Confining the equilibrium size of ¹A₁ in two electrons on five charges 2/3 (twisted bow tie)

Two electrons move in the continuum around fixed point charges: the equilateral triangles X(1)–X(2)–X(3) and X(1)–X(4)–X(5), of side R, point in opposite directions from X(1), in perpendicular planes. In atomic units Ĥ = h₁ + h₂ + 1/r₁₂ + C/R, with h = −∇²/2 − (2/3)/r_X(1) − (2/3)/r_X(2) − (2/3)/r_X(3) − (2/3)/r_X(4) − (2/3)/r_X(5). Here C/R is the centres' exact repulsion, so C is 6·(4/9)/1 + 4·(4/9)/1.871 ≈ 3.617. The point group is D2d, with X(1) at (0, 0, 0)R and X(2) at (0.35, −0.35, 0.87)R and the others placed by symmetry. E(R) is the lowest level in ¹A₁ (totally symmetric). Where is its minimum, with the shape held fixed?

Bounds are rounded outwards (lower ones down, upper ones up), C is rounded down in the bound for small R, and each chord's constant term comes from its rounded slope. Gaps and percentages come from the printed numbers, and the gaps are rounded up.

At each size, h is replaced by certified lower bounds on its levels, and 1/r₁₂ by the smaller (Q r₁₂ Q)⁻¹ on a set Q of orbital pairs. That is Bazley's lower bound on E, and it also gives a ρ below the next level. A normalized ψ of K correlated Gaussians gives the upper bound λ, with residual r = (Ĥ − λ)ψ. For a shift c that makes Ĥ + c positive, (Ĥ − E)(Ĥ − ρ)/(Ĥ + c) ≥ 0. This weighted form of Temple's inequality puts E within the gap μ(ρ + c)/(ρ − λ) of λ, for a certified μ ≥ ⟨r|(Ĥ + c)⁻¹|r⟩, rounded up far enough to cover the rounding of λ. An uncertified scan with a small basis locates the well and guides the choice of sizes. At R = 2.2, where ρ = −0.244 and c = 2.026:

K | λ | weighted gap
8 | −0.6906 | 0.00651·1.782/0.4466 ≤ 0.0260
16 | −0.69262 | 0.00146·1.782/0.44862 ≤ 0.00580
32 | −0.693083 | 0.000227·1.782/0.449083 ≤ 0.000901
64 | −0.6931579 | 2.44×10⁻⁵·1.782/0.4491579 ≤ 0.0000969
128 | −0.6931657 | 2.84×10⁻⁶·1.782/0.4491657 ≤ 0.0000113

The well's lowest upper bound is U = −0.6931657, at R = 2.2. Other sizes, each with its own c, can do with fewer Gaussians where they lie well above that:

R | Bazley | ρ | K | λ | weighted gap | best lower bound L | seconds
1.2 | −0.5119 | 0.445 | 16 | −0.48728 | 0.00115·3.331/0.93228 ≤ 0.00411 | −0.49139 | 6.4
1.95 | −0.7029 | −0.140 | 64 | −0.6874616 | 2.12×10⁻⁵·1.996/0.5474616 ≤ 0.0000773 | −0.6875389 | 25
2.145 | −0.7040 | −0.221 | 128 | −0.6929259 | 3.03×10⁻⁶·1.823/0.4719259 ≤ 0.0000118 | −0.6929377 | 66
2.185 | −0.7038 | −0.233 | 128 | −0.6931469 | 3.37×10⁻⁶·1.802/0.4601469 ≤ 0.0000132 | −0.6931601 | 84
2.2 | −0.7050 | −0.244 | 128 | −0.6931657 | 2.84×10⁻⁶·1.782/0.4491657 ≤ 0.0000113 | −0.6931770 | 83
2.218 | −0.7046 | −0.250 | 128 | −0.6931445 | 3.81×10⁻⁶·1.77/0.4431445 ≤ 0.0000153 | −0.6931598 | 68
2.26 | −0.7041 | −0.263 | 128 | −0.6929215 | 3.52×10⁻⁶·1.767/0.4299215 ≤ 0.0000145 | −0.6929360 | 75
2.48 | −0.6979 | −0.318 | 64 | −0.688530 | 2.63×10⁻⁵·1.654/0.370530 ≤ 0.000118 | −0.688648 | 21
3.6 | −0.6388 | −0.434 | 16 | −0.6331 | 0.00166·1.372/0.1991 ≤ 0.0115 | −0.6388 | 6.3
7.5 | −0.4928 | −0.450 | 8 | −0.4868 | 0.00729·1.538/0.0368 ≤ 0.3047 | −0.4928 | 5.3
16 | −0.4730 | −0.473 | 32 | −0.450 | no bound | −0.4730 | 11
35 | −0.4474 | −0.444 | 8 | −0.4426 | no bound | −0.4474 | 11

Scaling lengths by R turns R²Ĥ into a kinetic energy plus R times a fixed potential, so R²E is concave and lies above its chords. Between sizes a and b, R²(E − U) is therefore at least its own chord less |U|(R − a)(b − R). Give each size with L > U the reach w = R√((L − U)/|U|), rounded down. By Cauchy–Schwarz, E stays above U between two sizes whose reaches add up to more than the step between them:

R | L − U | w | w + next w, against the step
1.2 | 0.2017757 | 0.647 | 0.822 > 0.75
1.95 | 0.0056268 | 0.175 | 0.2139 > 0.195
2.145 | 0.0002280 | 0.0389 | 0.04511 > 0.04
2.185 | 0.0000056 | 0.00621 | —
2.2 | −0.0000113 | no reach | —
2.218 | 0.0000059 | 0.00647 | 0.04757 > 0.042
2.26 | 0.0002297 | 0.0411 | 0.2411 > 0.22
2.48 | 0.0045177 | 0.2 | 1.2 > 1.12
3.6 | 0.0543657 | 1 | 5.03 > 3.9
7.5 | 0.2003657 | 4.03 | 13.04 > 8.5
16 | 0.2201657 | 9.01 | 29.81 > 19
35 | 0.2457657 | 20.8 | —

For small R, uniting the centres and dropping the electrons' repulsion (1s², charge 10/3) gives E ≥ −100/9 + 3.6169/R, which is at least 0.94 up to R = 0.3. Its reach there is 0.46, and 1.107 > 0.9 joins it to R = 1.2. For large R, the lowest level of h is above −0.2985 at R = 35 and never falls on stretching (Lieb and Simon), so from there on E ≥ −0.5970 > U. Over all R, then, E is lowest between R = 2.185 and 2.218 (±0.75%). The chords there, rounded down to R²E ≥ 3.3439357 − 3.0449602R and 3.3720847 − 3.0577552R, keep E above −0.693179 and −0.693182, so that minimum is in [−0.693182, −0.6931657]. The minimum is between 0.2487212 and 0.248738 below separated centres with one 1s electron on a charge 2/3 and one 1s electron on another charge 2/3 (−2/9 − 2/9 = −4/9), a depth known to ±0.0034%. Other ways of breaking up, or of changing shape, may lie lower. Bazley's bounds alone first exceed U at R = 1.2 and 3.6, going outwards.